The Neumann gap of a polyomino of 21 squares

· · · · · A · ·
· · · · · B C ·
· · D · E F G H
I J K L M N · ·
O P · Q R · · ·
S · · · T · · ·
U · · · · · · ·

With ∂ψ/∂n = 0 on the boundary of these 21 unit squares, the continuum −∇² has λ₁ = 0. Bound λ₂. Where is its eigenfunction steepest?

Bounds are rounded outwards (lower ones down, upper ones up). Widths come from the printed bounds.

Let m be the mean of ψ on a square. Over adjacent pairs, Σ(m − m′)² ≤ ∫|∇ψ|², and the variance within the squares is at most ∫|∇ψ|²/π². Adding the variances between and within them gives 1/λ₂ ≤ 1/a + 1/π², where a is the gap of the squares' graph Laplacian.

Dropping CG, FN, OP and QR leaves a tree. Join every pair of squares by its path. By Cauchy–Schwarz, 21/a is at most the largest total length of the paths through one link.

link | smaller side | sizes | each side's summed distances to it | total length
LM | DIJKLOPQSU | 10, 11 | 27, 25 | 10×11 + 11×27 + 10×25 = 657
KL | DIJKOPSU | 8, 13 | 18, 37 | 8×13 + 13×18 + 8×37 = 634
EM | ABCEFGH | 7, 14 | 14, 41 | 7×14 + 14×14 + 7×41 = 581
JK | IJOPSU | 6, 15 | 11, 51 | 6×15 + 15×11 + 6×51 = 561
EF | ABCFGH | 6, 15 | 8, 55 | 6×15 + 15×8 + 6×55 = 540
IJ | IOSU | 4, 17 | 6, 67 | 4×17 + 17×6 + 4×67 = 438
IO | OSU | 3, 18 | 3, 84 | 3×18 + 18×3 + 3×84 = 360
BF | ABC | 3, 18 | 2, 73 | 3×18 + 18×2 + 3×73 = 309
OS | SU | 2, 19 | 1, 102 | 2×19 + 19×1 + 2×102 = 261
FG | GH | 2, 19 | 1, 75 | 2×19 + 19×1 + 2×75 = 207
MR | RT | 2, 19 | 1, 59 | 2×19 + 19×1 + 2×59 = 175
SU | U | 1, 20 | 0, 121 | 20 + 121 = 141
GH | H | 1, 20 | 0, 94 | 20 + 94 = 114
AB | A | 1, 20 | 0, 92 | 20 + 92 = 112
BC | C | 1, 20 | 0, 92 | 20 + 92 = 112
RT | T | 1, 20 | 0, 78 | 20 + 78 = 98
JP | P | 1, 20 | 0, 76 | 20 + 76 = 96
DK | D | 1, 20 | 0, 67 | 20 + 67 = 87
LQ | Q | 1, 20 | 0, 62 | 20 + 62 = 82
MN | N | 1, 20 | 0, 61 | 20 + 61 = 81

So a ≥ 7/219 and λ₂ ≥ 0.0318. The full Laplacian has the diagonal (1, 3, 2, 1, 2, 4, 3, 1, 2, 3, 3, 3, 4, 2, 3, 2, 2, 3, 2, 1, 1). With 0.0616 taken off it, the pivots are 0.938, 1.87, 1.40, 0.938, 1.94, 2.69, 1.52, 0.279, 1.94, 2.42, 1.46, 2.25, 2.72, 0.161, 2.26, 0.580, 0.867, −5.12, 1.13, 1.07, 0.00012. Only R's is negative, so a > 0.0616 and λ₂ ≥ 0.0612. From above, try a bilinear ψ with these corner values:

  ·   ·   ·   ·   · −13 −13   ·   ·
  ·   ·   ·   ·   · −13 −13 −13   ·
  ·   ·   6   7  −8 −10 −12 −13 −14
 15  13   8   4  −5  −8 −10 −13 −14
 15  14  11   1  −3  −6  −8   ·   ·
 17  16  14  −2  −3  −4   ·   ·   ·
 19  19   ·   ·  −4  −4   ·   ·   ·
 20  20   ·   ·   ·   ·   ·   ·   ·

Summed from A to U, ∫|∇ψ|² = (0 + 34 + 4 + 40 + 76 + 48 + 34 + 6 + 16 + 124 + 330 + 280 + 78 + 48 + 30 + 76 + 60 + 34 + 40 + 4 + 6)/6 = 228, ∫ψ² = (6084 + 5200 + 5854 + 1420 + 2200 + 3624 + 5200 + 6564 + 7318 + 4822 + 1452 + 154 + 1128 + 2328 + 8664 + 6844 + 138 + 592 + 11362 + 508 + 13692)/36 = 2643 and ∫ψ = −1/4. Without its mean, ψ gives λ₂ ≤ 0.0863. On triangles of diameter h, Crouzeix–Raviart elements with Liu's correction, and conforming linear ones, give these lower and upper bounds:

h | edges | lower | upper | width/upper | time
1 | 144 | 0.0663 | 0.0886 | 25% | 10 ms
1/2 | 540 | 0.0722 | 0.0812 | 11% | 20 ms
1/4 | 2088 | 0.0747 | 0.0784 | 4.7% | 40 ms
1/8 | 8208 | 0.0758 | 0.0773 | 1.9% | 0.3 s (also bounding λ₃ to λ₆)

As the last mesh also gives λ₃ ≥ 0.266, the level is simple. An accurate trial state spends these percentages of its kinetic energy in each square, uncertified:

 ·  ·  ·  ·  · <1  ·  ·
 ·  ·  ·  ·  ·  2 <1  ·
 ·  ·  2  ·  5  5  2 <1
 1 12 23 20  8  3  ·  ·
 3  5  ·  4  2  ·  ·  ·
 3  ·  ·  · <1  ·  ·  ·
<1  ·  ·  ·  ·  ·  ·  ·

J, K and L take 55% of it, on 14% of the area.